Casimir inequalities for the spin-(½, ½, 3/2) Heisenberg AB₂ chain

Each cell n ∈ ℤ has spins aₙ, bₙ and cₙ of lengths ½, ½ and 3/2 (ħ = 1), and

H = Σₙ [aₙ·bₙ + aₙ·cₙ + bₙ·aₙ₊₁ + cₙ·aₙ₊₁].

Bound the ground-state energy per cell, e, in exact rationals by adding angular momenta.

Bounds and percentage ranges are rounded outwards (lower ends down, upper ends up), but a fraction's decimal after ≈ is rounded to the nearest. The gap and percentages come from the printed bounds.

Averaged over n, let x = ⟨aₙ·bₙ + bₙ·aₙ₊₁⟩/2 and y = ⟨aₙ·cₙ + cₙ·aₙ₊₁⟩/2, so that e = 2x + 2y. A block here is two groups of spins, with one coupling inside each and one between them. The pairs in a group of total length A add up to [A(A + 1) − Σs(s + 1)]/2, and groups of lengths A ≥ B have a scalar product in [−B(A + 1), AB]. A block's lowest level, averaged over its images under the lattice's symmetries, is a linear inequality on the means, and a linear program combines these.

Single bonds give x ≥ −3/4 and y ≥ −5/4, so e ≥ −3/2 − 5/2 = −4.

Blocks of three spins:
- a₁·(b₁ + c₁) ≥ −½×(2 + 1), so x + y ≥ −3/2 (the last optimum had −2).
Then e = 2(x + y) ≥ −3. An optimal point is x = −1/2, y = −1.

Blocks of four spins:
- a₂·(b₁ + c₁ + b₂) ≥ −½×(5/2 + 1), so 2x + y ≥ −7/4 (was −2).
- a₂·(c₁ + b₂ + c₂) ≥ −½×(7/2 + 1), so x + 2y ≥ −9/4 (was −5/2).
Then e = (2/3)(2x + y) + (2/3)(x + 2y) ≥ −7/6 − 3/2 = −8/3 ≈ −2.6667. An optimal point is x = −5/12, y = −11/12.

Blocks of five spins:
- a₂·(b₁ + c₁ + b₂ + c₂) ≥ −½×(4 + 1), so x + y ≥ −5/4 (was −4/3).
Then e = 2(x + y) ≥ −5/2 = −2.5. An optimal point is x = −1/2, y = −3/4. Such blocks of six gain nothing in x and y alone.

All two-group blocks of up to six among seven consecutive spins (ordered a₁, b₁, c₁, a₂, …), with 13 unknowns, stay at −5/2.

From above, take products of blocks in which two groups at full length are coupled to their least total spin. The projection theorem gives the moments, and a bond between blocks has their product. Periods of 1, 2 and 3 cells were searched.
- Single spins, repeated every cell: point a₁ up and b₁, c₁ down. Then x = −1/4 and y = −3/4, so e ≤ −2.
- Pairs: nothing lower was found.
- Up to five spins, repeated every two cells: couple b₁ + c₁ + b₂ + c₂ (spin 4) with a₂ to total spin 7/2, pointing down, so that, for example, ⟨b₁·a₂⟩ = −5/16, ⟨c₁·a₂⟩ = −15/16, ⟨bᶻ₁⟩ = −35/72, ⟨cᶻ₁⟩ = −35/24 and ⟨aᶻ₂⟩ = 7/18; point a₁ up. Then x = (−2×35/144 − 2×5/16)/4 = −5/18 and y = (−2×15/16 − 2×35/48)/4 = −5/6, so e ≤ −20/9 ≈ −2.2222.

Numerically, locally translation-invariant density matrices on 9 spins certify e ≥ −2.4770 (1 s for the best cluster tried), and a matrix-product state of bond dimension 32 certifies e ≤ −2.4742 (1 s). The gap between the rational bounds −5/2 and −20/9 is 0.278, about 11% of |e| ≈ 2.4742. By the numerical bounds, the rational lower bound's own error is 8 to 10% of that gap.

The matrix-product state has x = −0.309 and y = −0.928 (uncertified).

With coupling J on the y bonds, e = 2x + 2Jy. Other blocks then matter too:
- b₁·(a₁ + a₂) ≥ −½×(1 + 1), so x ≥ −1/2.
- a₂·(c₁ + c₂) ≥ −½×(3 + 1), so y ≥ −1.

J | optimal x, y | e ≥
0 to 1 | −1/2, −3/4 | −1 − (3/2)J
1 to 4 | −1/4, −1 | −1/2 − 2J